Frustrated O(3) quantum rotors on the pyrochlore lattice

Each site of the infinite pyrochlore lattice (corner-sharing tetrahedra) has a unit vector n with 3 components, whose squared angular momentum L² has levels l(l + 1). A site has 6 neighbours.
H = ½ Σ L_i² + 4 Σ_⟨ij⟩ n_i·n_j.
Bound the ground-state energy per site, e.

Bounds are rounded outwards (lower ones down, upper ones up). Gaps come from the printed bounds.

Write the coupling as −12n·γn, where the matrix γ has −1/6 on bonds. Since (Σ n)² ≥ 0 on each tetrahedron, −1 ≤ γ ≤ 1/3, and dropping L² gives e ≥ −4. Next give each bond the share |γ_ij| of its ends' kinetic energy. Its ground state is rotation invariant, and there it is |γ_ij| times the pendulum L² − 24 cos θ, with cos θ = −n_i·n_j, which is tridiagonal on the zonal harmonics C_l, since cos θ C_l = ((l + 1)C_(l+1) + l C_(l−1))/(2l + 1). Its off-diagonal entries are negative, so putting any positive numbers in place of the C_l bounds it by the least ratio of a row's value to its C_l. Successive ratios C_l/C_(l−1) = 0.733, 0.542, 0.407, 0.311, 0.246, 0.238, 1, 1, … give at least −17.6. The shares add up to ½ per site, so e ≥ −8.800.

Completing a square gives L_i² ≥ div F_i − F_i² for any tangent field F_i. For a matrix B = b(γ), let F_i be the part of (Bn)_i tangent to the sphere, and s = n_i·(Bn)_i. Then L_i² ≥ 2(B_ii − s) + s² − (Bn)_i², and s² − 2s ≥ −1. What is left of H is a quadratic form in unit vectors, which its extreme eigenvalue bounds, so
e ≥ tr b − 1/2 − ½ max(b² + 24γ),
with the trace taken per site and the maximum over −1 ≤ γ ≤ 1/3. Closed walks give tr γ² = 6/6² = 1/6, tr γ³ = −12/6³ = −1/18, tr γ⁴ = 78/6⁴, tr γ⁵ = −300/6⁵ and tr γ⁶ = 1512/6⁶, while tr γ = 0.
b = 2.02 − 3.69γ has tr b = 2.02 and b² + 24γ = 4.0804 + 9.0924γ + 13.6161γ² ≤ 8.625, so e ≥ −2.793.
b = 2.6 − 5.03γ − 2.38γ² has tr b ≈ 2.20333 and b² + 24γ = 6.76 − 2.156γ + 12.9249γ² + 23.9428γ³ + 5.6644γ⁴ ≤ 8.435, so e ≥ −2.515.
b = 2.77 − 4.92γ − 3.87γ² − 1.87γ³ has tr b ≈ 2.22889 and b² + 24γ = 7.6729 − 3.2568γ + 2.7666γ² + 27.721γ³ + 33.3777γ⁴ + 14.4738γ⁵ + 3.4969γ⁶ ≤ 8.398, so e ≥ −2.471.
The spherical model's b = √(8.341 − 24γ) has tr b ≥ 2.2393 by Gauss quadrature, so e ≥ −2.432.

From above, independent rotors with |ψ|² = exp(κ cos θ), about axes that sum to zero on each tetrahedron, have ⟨cos θ⟩ = m(κ) = coth κ − 1/κ and energy ¼κm − 4m². At κ = 5.1, m = 0.8040 and e ≤ −1.560. Let |ψ|² be the distribution of the directions of Gaussian vectors, each component with covariance R = (8 + 0.72 − 24γ)^(−1/2). Their correlation ρ ≤ −0.22604 across bonds gives ⟨n_i·n_j⟩ = (8/(3π))ρ ₂F₁(½, ½; 5/2; ρ²) ≤ −0.19286. The kinetic energy is ⅛ of the Fisher information under rotations, which forgetting the lengths can't raise. So it is at most ¾(R_ii (R⁻¹)_ii − 1) ≤ 0.56130, and e ≤ 0.56130 − 12 × 0.19286 ≤ −1.753.

The table collects the lower bounds, by the degree of b. Gaps to −1.753 are relative to the best trial state's |e|, 1.753.
method | e ≥ | gap | seconds
single bonds | −8.800 | 402% | –
degree 1 | −2.793 | 59% | 0.006
degree 2 | −2.515 | 43% | 0.01
degree 3 | −2.471 | 41% | 0.01
degree 5 | −2.437 | 39% | 0.04
degree 8 | −2.432 | 39% | 0.1
square root | −2.432 | 39% | 0.1
So −2.432 ≤ e ≤ −1.753. Second-order perturbation theory gives −(3 × 16)/6 ≈ −8.000, below the proved floor.

With the coupling scaled, and the better lower bound's gap relative to the size of the upper bound:
factor | e ≥ (bonds) | e ≥ (square root) | e ≤ | state | gap
1/8 | −0.548 | −0.123 | −0.069 | Gaussian | 78%
1/4 | −1.531 | −0.366 | −0.226 | Gaussian | 62%
1/2 | −3.82 | −0.99 | −0.66 | Gaussian | 50%
2 | −19.37 | −5.65 | −4.38 | product | 29%
4 | −41.37 | −12.53 | −10.72 | product | 17%
16 | −178.47 | −56.71 | −53.06 | product | 6.9%